Ground-state bootstrap of a loop of three Josephson junctions

Superconducting islands 1 and 2 and the ground, 0, are joined by the junctions 1–0, 1–2 (area 0.5, flux phase π) and 2–0. A junction of the default area, 1, has capacitance C and Josephson energy 10, in units of e²/2C. A further capacitance C joins 1–2. H = 4nᵀc⁻¹n + V, where c is the capacitance matrix in units of C, nⱼ = −i ∂/∂φⱼ counts Cooper pairs, with no cut-off, and
  V = −10 cos φ₁ − 10 cos φ₂ + 5 cos(φ₁ − φ₂).
Bound the ground energy E₀ on both sides.

Bounds, including derived ones, are rounded outwards (lower ones down, upper ones up). Gaps and growth factors come from the printed numbers.

Here c = [2.5, −1.5; −1.5, 2.5], so the charging energy is 2.5n₁² + 3n₁n₂ + 2.5n₂². The ground state is invariant under (φ₁, φ₂) → (−φ₁, −φ₂) and (φ₁, φ₂) → (φ₂, φ₁). For an angle θ, write i[H, θ] = 2κm with [θ, m] = i, and V′ = i[m, V]. The stationarity of m sin tθ is the recursion 2κt⟨m cos tθ m⟩ = ⟨V′ sin tθ⟩ − ½κt³⟨cos tθ⟩. For instance, at t = 1:
  θ = φ₁: κ = 2.5, m = n₁ + 0.6n₂, V′ = 10 sin φ₁ + 6 sin φ₂ − 2 sin(φ₁ − φ₂)
    ⟨m cos θ m⟩ = 1 − 0.25⟨cos φ₁⟩ − 0.2⟨cos φ₂⟩ − ⟨cos 2φ₁⟩ − 0.6⟨cos(φ₁ + φ₂)⟩ + 0.6⟨cos(φ₁ − φ₂)⟩ + 0.2⟨cos(2φ₁ − φ₂)⟩
  θ = φ₁ − φ₂: κ = 2, m = 0.5n₁ − 0.5n₂, V′ = 5 sin φ₁ − 5 sin φ₂ − 5 sin(φ₁ − φ₂)
    ⟨m cos θ m⟩ = −0.625 + 0.625⟨cos φ₁⟩ + 0.625⟨cos φ₂⟩ − 0.25⟨cos(φ₁ − φ₂)⟩ − 0.625⟨cos(2φ₁ − φ₂)⟩ − 0.625⟨cos(φ₁ − 2φ₂)⟩ + 0.625⟨cos(2φ₁ − 2φ₂)⟩

For a real periodic F, H is the local energy ε = (H exp F)/exp F plus a positive form in the operators ∂ⱼ − ∂ⱼF. Take
  F = 1.1 cos φ₁ + 1.1 cos φ₂ − 0.3 cos(φ₁ − φ₂)
  ∂₁F = −1.1 sin φ₁ + 0.3 sin(φ₁ − φ₂)
  ∂₂F = −1.1 sin φ₂ − 0.3 sin(φ₁ − φ₂)
  ε = −3.115 − 6.92 cos φ₁ − 6.92 cos φ₂ + 1.5125 cos 2φ₁ + 1.815 cos(φ₁ + φ₂) + 2.585 cos(φ₁ − φ₂) + 1.5125 cos 2φ₂ − 0.33 cos(2φ₁ − φ₂) − 0.33 cos(φ₁ − 2φ₂) + 0.09 cos(2φ₁ − 2φ₂)
A sum of squares proves ε ≥ −10.72, so E₀ ≥ −10.72. With more harmonics,
  F = 1.4 cos φ₁ + 1.4 cos φ₂ − 0.06 cos 2φ₁ − 0.05 cos(φ₁ + φ₂) − 0.31 cos(φ₁ − φ₂) − 0.06 cos 2φ₂
  ε = −5.0421 − 5.366 cos φ₁ − 5.366 cos φ₂ + 1.85 cos 2φ₁ + 2.4656 cos(φ₁ + φ₂) + 1.392 cos(φ₁ − φ₂) + 1.85 cos 2φ₂ − 0.42 cos 3φ₁ − 0.532 cos(2φ₁ + φ₂) − 0.182 cos(2φ₁ − φ₂) − 0.532 cos(φ₁ + 2φ₂) − 0.182 cos(φ₁ − 2φ₂) − 0.42 cos 3φ₂ + 0.018 cos 4φ₁ + 0.024 cos(3φ₁ + φ₂) + 0.0372 cos(3φ₁ − φ₂) + 0.0316 cos(2φ₁ + 2φ₂) + 0.0745 cos(2φ₁ − 2φ₂) + 0.024 cos(φ₁ + 3φ₂) + 0.0372 cos(φ₁ − 3φ₂) + 0.018 cos 4φ₂
Now ε ≥ −10.49, so E₀ ≥ −10.49.

At level L, an operator O combines products of up to L of V's exponentials, and of up to L − 1 with one nⱼ. Every state has ⟨O†O⟩ ≥ 0, and the ground state is stationary and has ⟨O†[H, O]⟩ ≥ 0 too. The least and greatest ⟨H⟩ that they allow bound E₀, by exactly checked semidefinite duals. The gap is from the lower bound to the best trial energy, relative to the zero-point energy, E₀ − min V ≈ 4.91.

L | operators | lower, from ⟨O†O⟩ alone | lower | upper | gap | seconds
1 | 9 | −10.74 | −10.57 | none | 0.097 | 0.1
2 | 33 | −10.134 | −10.102 | −9.04 | 0.0022 | 0.2
3 | 75 | −10.0989 | −10.091363 | −10.003 | 1.6×10⁻⁵ | 1

Trial states give E₀ ≤ −10.060 (a product state) and E₀ ≤ −10.091285 (all |nⱼ| ≤ 15). With constraints left out at level 2:

restriction | lower | distance from the best trial energy grows by
only multiples of one term's angle | −10.110 | ×1.7
⟨O†[H, O]⟩ ≥ 0 only at level 1, stationarity kept | −10.131 | ×3.7
no product of two exponentials | −10.153 | ×5.8
no new operator uses φ₁ or φ₂ | −10.40 | ×29
no new operator uses φ₁ − φ₂ | −10.115 | ×2.2

The constraints bound other means too. The last two columns are uncertified.

mean of | certified at level 2, with ⟨H⟩ ≤ the trial energy | an optimum of ⟨O†O⟩ ≥ 0 at level 1 | product state
cos φ₁ | [0.7579, 0.7658] | 0.73 | 0.77
cos(φ₁ − φ₂) | [0.542, 0.561] | 0.41 | 0.60
n₁² | [0.458, 0.480] | 0.33 | 0.48
n₁n₂ | [0.007, 0.020] | 0.065 | 0 within 10⁻⁴

The mean of 5 cos(φ₁ − φ₂) is provably positive, so that term is frustrated. O = −0.6 sin φ₁ + 0.6 sin φ₂ − sin(φ₁ − φ₂) has zero mean, ⟨O[H, O]⟩ ≤ 2.827 and ⟨O²⟩ ≥ 1.373, so E₁ − E₀ ≤ 2.059 (diagonalization gives 1.774). With a flux phase of 0 on junction 1–2 instead, level 2 and a trial state put E₀ in [−17.6714, −17.6686], lower by at least 7.57. With a flux phase of π/2 on junction 1–2 instead, level 2 and a trial state put E₀ in [−15.1812, −15.1785], lower by at least 5.08.